H₄³⁺ as a chain of two pairs, lowest δ state: a lower bound from the local energy, built term by term

An electron moves around these fixed nuclei, with positions (x, y, z) in bohr:
  1: charge 1 at (0, 0, −10.5)
  2: charge 1 at (0, 0, −4.5)
  3: charge 1 at (0, 0, 4.5)
  4: charge 1 at (0, 0, 10.5)
E is the lowest level that is odd in x and y. In atomic units, without the constant repulsion between the nuclei, H = −∇²/2 + V, where V is the sum over the nuclei of −(charge)/(distance from the nucleus). The lowest such state is χ = xy times a positive function, as it has no nodes beyond those that its symmetry forces. Since ∇²χ = 0, ∇²(χf) = χΔf, where Δf = ∇²f + 2∇χ·∇f/χ.
A variational calculation with many Gaussians gives E ≈ −0.3285 (computed). The task is to prove a lower bound without a basis set.

Terms that are alike share a coefficient, and are written as sums:
  Σ is over all the nuclei
  Σ_A is over nuclei 1 and 4
  Σ_B is over nuclei 2 and 3
  Σ_K is over the pairs (1, 2) and (4, 3), 6.0 apart
  Σ_L is over the pair (2, 3), 9.0 apart
Inside a sum, a is the electron's distance from the first nucleus and b from the second. So |∇a| = 1 and Δa = 6/a, and c = ∇a·∇b is the cosine of the angle between the directions to the two nuclei. Also r² = x² + y² + z².

The local energy of φ = χ exp(−S) is
  W = Hφ/φ = V + ΔS/2 − |∇S|²/2.
For any state ψ of this symmetry, integration by parts gives ⟨ψ|H − W|ψ⟩ = ∫|∇ψ − ψ∇φ/φ|²/2 ≥ 0, so E ≥ inf W (Barta's inequality). Here S must be finite inside the region. It may have cusps, but no kink across a surface, which would add a delta function to W. W is concave in the coefficients of S, so optimizing them is a convex problem with one constraint for each configuration, and only a few constraints are active. Adding a multiple of f to S changes W at the rate Δf/2 − ∇S·∇f. It can raise the best bound by at most its coefficient times the sum of these rates, weighted by the active constraints' Lagrange multipliers. Limits are for ε → 0⁺. Where W diverges, the constraint is that its leading coefficient is not negative, and the rates are those of that coefficient. The rates use the printed coefficients. Multipliers and optimized values are only computed. The multipliers add up to 1, apart from those where W diverges, and negligible ones are left out. “Proved” means that W ≥ the bound was verified for all configurations by interval arithmetic on boxes, with 1/r as a coordinate far away, and with each pole bounded through its coefficient. Proved bounds are rounded down, and the gaps and their percentages come from the bounds and E as printed.

Start with S = α Σ_A(a) + β Σ_B(a), a product of orbitals on all the nuclei. W's poles at the nuclei must not be negative, so α ≥ 1/3 and β ≥ 1/3. But far away all the ∇a are parallel, so |∇S|² tends to at least 16/9, and the best bound is only −8/9. S needs each cusp only near its own nucleus.

Each new term comes from a scan of simple ones, with additive constants sized from the variational calculation. Every candidate in turn is added, with all the coefficients roughly optimized, and one is picked by how close its bound comes to the computed E, with a penalty for a long formula. The other candidates shown are sampled afterwards, favouring those that gain, but leaving out any that beat it or nearly tie. Pairs of the candidates shown are tried too, though some may be skipped. A pair is kept only if it looks clearly better than those tried that include the term picked and have no tiny coefficient. The search also tries dropping a term that it added earlier, or changing any additive constant in it. These tries are reported only when they are adopted.

Round 1. About 110 candidates are tried for a term γf, including these:
  f = Σ_A(√(100 + a²)), Δf = Σ_A(7/√(100 + a²) − a²/((100 + a²)√(100 + a²))).
  f = 1/(100 + r²), Δf = 8r²/(100 + r²)³ − 14/(100 + r²)².
  f = ln(0.5 Σ_A(exp(−0.25a)) + Σ_B(exp(−0.25a))).
  f = Σ_K(ln(100 + (a − b)²)), Δf = Σ_K(12(a − b)/(a(100 + (a − b)²)) − 12(a − b)/(b(100 + (a − b)²)) + 4(1 − c)/(100 + (a − b)²) + 8(a − b)²(c − 1)/(100 + (a − b)²)²).
  f = Σ_L((a − b)²), Δf = Σ_L(28 − 12a/b − 12b/a − 4c).
  f = Σ_A(a²/(20 + a)), Δf = Σ_A(14/(20 + a) − 10a/(20 + a)² + 2a²/(20 + a)³).
  f = Σ_K(ln(10 + ab)), Δf = Σ_K(6a/(b(10 + ab)) + 6b/(a(10 + ab)) + 2c/(10 + ab) − a²/(10 + ab)² − b²/(10 + ab)² − 2abc/(10 + ab)²).
With all the coefficients optimized again:
  f | best γ | bound
  Σ_A(√(100 + a²)) | −1.3 | −0.3578
  1/(100 + r²) | no gain (meaning under about 1% of what is left to gain)
  ln(0.5 Σ_A(exp(−0.25a)) + Σ_B(exp(−0.25a))) | −1.7 | −0.3308
  Σ_K(ln(100 + (a − b)²)) | −1.9 | −0.4619
  Σ_L((a − b)²) | −0.022 | −0.4180
  Σ_A(a²/(20 + a)) | −1.3 | −0.3519
  Σ_K(ln(10 + ab)) | 1.7 | −0.3503
Keep ln(0.5 Σ_A(exp(−0.25a)) + Σ_B(exp(−0.25a))), so that S = α Σ_A(a) + β Σ_B(a) + γ ln(0.5 Σ_A(exp(−0.25a)) + Σ_B(exp(−0.25a))).
With γ = −1.7, β = 0.008 and α = 0.14, E ≥ −0.3309 is proved, which leaves a gap of 0.0024 to the computed E.
At the optimum, the active constraints are:
  (1) (6, 0, 6), 6.2 from nucleus 3: multiplier 0.75
  (2) (2.5, 0, 0), 5.1 from nuclei 2 and 3: multiplier 0.21
  (3) (0, 0, 17), 6.5 from nucleus 4: multiplier 0.04

Round 2. About 100 candidates are tried for a term δf, including these:
  f = Σ_L(ab/(5 + a + b)), Δf = Σ_L(6a/(b(5 + a + b)) + 6b/(a(5 + a + b)) + 2c/(5 + a + b) − 2a(4 + c)/(5 + a + b)² − 2b(4 + c)/(5 + a + b)² + 4ab(1 + c)/(5 + a + b)³).
  f = Σ_L(1/(100 + ab)), Δf = Σ_L(−6a/(b(100 + ab)²) − 6b/(a(100 + ab)²) − 2c/(100 + ab)² + 2a²/(100 + ab)³ + 2b²/(100 + ab)³ + 4abc/(100 + ab)³).
  f = Σ_A(ln(100 + a²)), Δf = Σ_A(14/(100 + a²) − 4a²/(100 + a²)²).
  f = Σ_B(ln(2 + a)), Δf = Σ_B(6/(a(2 + a)) − 1/(2 + a)²).
One more from the sample is left out, because its weighted sum of rates is unreliable.
With all the coefficients optimized again:
  f | rates at (1), (2), (3) | weighted sum | best δ | bound
  Σ_L(ab/(5 + a + b)) | −0.047, 0.15, −0.26 | −0.014 | −0.041 | −0.33035
  Σ_L(1/(100 + ab)) | 0.000081, −0.00025, 0.00015 | 0.000014 | 48 | −0.33053
  Σ_A(ln(100 + a²)) | −0.0060, 0.042, −0.061 | 0.0019 | 0.72 | −0.32954
  Σ_B(ln(2 + a)) | −0.0265, 0.107, −0.0612 | 0.00015 | no gain
Keep Σ_A(ln(100 + a²)), so that S = α Σ_A(a) + β Σ_B(a) + γ ln(0.5 Σ_A(exp(−0.25a)) + Σ_B(exp(−0.25a))) + δ Σ_A(ln(100 + a²)).
With δ = 0.7, γ = −1.57, β = 0.014 and α = 0.087, E ≥ −0.32958 is proved, which leaves a gap of 0.0011.
At the optimum, the active constraints are:
  (1) (5.9, 0, 4.3), 5.9 from nucleus 3: multiplier 0.957
  (2) (3, 0, 6), 3.4 from nucleus 3: multiplier 0.04
  (3) (0, 0, 0), 4.5 from nuclei 2 and 3: multiplier 0.003
  (4) (ε, 0, 4.5), on nucleus 3: εW → 3β − 0.61γ − 1 (to three digits), multiplier 0.01

Round 3. About 90 candidates are tried for a term ηf, including these:
  f = Σ_K(ab/(a + b)), Δf = Σ_K(6a/(b(a + b)) + 6b/(a(a + b)) + 2c/(a + b) − 2a(4 + c)/(a + b)² − 2b(4 + c)/(a + b)² + 4ab(1 + c)/(a + b)³).
  f = ln(2 Σ_A(exp(−0.3a)) + Σ_B(exp(−0.3a))).
  f = z²/(100 + r²)², Δf = 2/(100 + r²)² − 44z²/(100 + r²)³ + 24r²z²/(100 + r²)⁴.
  f = ln(1.5 Σ_A(exp(−0.15a)) + Σ_B(exp(−0.15a))).
  f = Σ_K(a/(a + b)), Δf = Σ_K(6/(a(a + b)) − 2(4 + c)/(a + b)² − 6a/(b(a + b)²) + 4a(1 + c)/(a + b)³).
  f = ln(1.5 Σ_A(exp(−0.3a)) + Σ_B(exp(−0.3a))).
  f = Σ_K(ln(30 + (a − b)²)), Δf = Σ_K(12(a − b)/(a(30 + (a − b)²)) − 12(a − b)/(b(30 + (a − b)²)) + 4(1 − c)/(30 + (a − b)²) + 8(a − b)²(c − 1)/(30 + (a − b)²)²).
With all the coefficients optimized again:
  f | rates at (1), (2), (3), (4) | weighted sum | best η | bound
  Σ_K(ab/(a + b)) | −0.0383, 0.186, 0.683, 3 | 0.0028 | no gain
  ln(2 Σ_A(exp(−0.3a)) + Σ_B(exp(−0.3a))) | 0.014, −0.10, −0.13, −0.63 | 0.0027 | 0.045 | −0.32950
  z²/(100 + r²)² | −0.0000016, −0.00015, 0.00010, 0 | −0.0000072 | −17 | −0.32943
  ln(1.5 Σ_A(exp(−0.15a)) + Σ_B(exp(−0.15a))) | 0.0061, −0.047, −0.067, −0.22 | 0.0016 | 0.12 | −0.32948
  Σ_K(a/(a + b)) | 0.0037, −0.010, −0.044, −0.50 | −0.0020 | −0.13 | −0.32941
  ln(1.5 Σ_A(exp(−0.3a)) + Σ_B(exp(−0.3a))) | 0.0145, −0.104, −0.132, −0.676 | 0.0026 | 0.069 | −0.32948
  Σ_K(ln(30 + (a − b)²)) | 0.015, 0.026, −0.14, −0.55 | 0.0095 | 0.040 | −0.32923
Keep Σ_K(ln(30 + (a − b)²)), so that S = α Σ_A(a) + β Σ_B(a) + γ ln(0.5 Σ_A(exp(−0.25a)) + Σ_B(exp(−0.25a))) + δ Σ_A(ln(100 + a²)) + η Σ_K(ln(30 + (a − b)²)).
With η = 0.04, δ = 0.6, γ = −1.561, β = 0.0231 and α = 0.0875, E ≥ −0.32925 is proved, which leaves a gap of 0.00075.
At the optimum, the active constraints are:
  (1) (6.1, 0, 4.5), 6.1 from nucleus 3: multiplier 0.9
  (2) (2, 0, 0), 4.9 from nuclei 2 and 3: multiplier 0.08
  (3) (0, 0, 12.7), 2.2 from nucleus 4: multiplier 0.02
  (4) (ε, 0, 4.5), on nucleus 3: εW → 3β − 0.61γ − 0.545η − 1 (to three digits), multiplier 0.0066

Round 4. About 80 candidates are tried for a term ζf, including these:
  f = Σ_K(ab/(20 + a + b)), Δf = Σ_K(6a/(b(20 + a + b)) + 6b/(a(20 + a + b)) + 2c/(20 + a + b) − 2a(4 + c)/(20 + a + b)² − 2b(4 + c)/(20 + a + b)² + 4ab(1 + c)/(20 + a + b)³).
  f = Σ_A(ln(30 + a²)), Δf = Σ_A(14/(30 + a²) − 4a²/(30 + a²)²).
  f = ln(1.5 Σ_A(exp(−0.25a)) + Σ_B(exp(−0.25a))).
One more from the sample is left out, because its weighted sum of rates is unreliable.
With all the coefficients optimized again:
  f | rates at (1), (2), (3), (4) | weighted sum | best ζ | bound
  Σ_K(ab/(20 + a + b)) | −0.027, 0.33, −0.067, 0.69 | 0.0053 | 0.049 | −0.32898
  Σ_A(ln(30 + a²)) | −0.011, 0.063, 0.060, 0 | −0.0037 | −0.085 | −0.32905
  ln(1.5 Σ_A(exp(−0.25a)) + Σ_B(exp(−0.25a))) | 0.0158, −0.0841, −0.134, −0.508 | 0.0015 | no gain
Keep Σ_K(ab/(20 + a + b)), so that S = α Σ_A(a) + β Σ_B(a) + γ ln(0.5 Σ_A(exp(−0.25a)) + Σ_B(exp(−0.25a))) + δ Σ_A(ln(100 + a²)) + η Σ_K(ln(30 + (a − b)²)) + ζ Σ_K(ab/(20 + a + b)).
With ζ = 0.05, η = 0.065, δ = 0.6, γ = −1.597, β = 0.013 and α = 0.0739, E ≥ −0.32901 is proved, which leaves a gap of 0.00051.

So far, S = 0.0739 Σ_A(a) + 0.013 Σ_B(a) − 1.597 ln(0.5 Σ_A(exp(−0.25a)) + Σ_B(exp(−0.25a))) + 0.6 Σ_A(ln(100 + a²)) + 0.065 Σ_K(ln(30 + (a − b)²)) + 0.05 Σ_K(ab/(20 + a + b))
gives E ≥ −0.32901. The gap is 0.16% of the binding energy, −E.

The search went further. Those steps are left out, as each gained little or was not proved, but they did lead to a better bound. The best one proved is E ≥ −0.32894, which leaves a gap of 0.00044, and comes from
  S = 0.07732 Σ_A(a) + 0.0145 Σ_B(a) − 1.62 ln(0.5 Σ_A(exp(−0.25a)) + Σ_B(exp(−0.25a))) + 0.6 Σ_A(ln(100 + a²)) + 0.057 Σ_K(ln(30 + (a − b)²)) + 0.04 Σ_K(ab/(20 + a + b)) + 0.04 ln(Σ(1/(20 + a²))).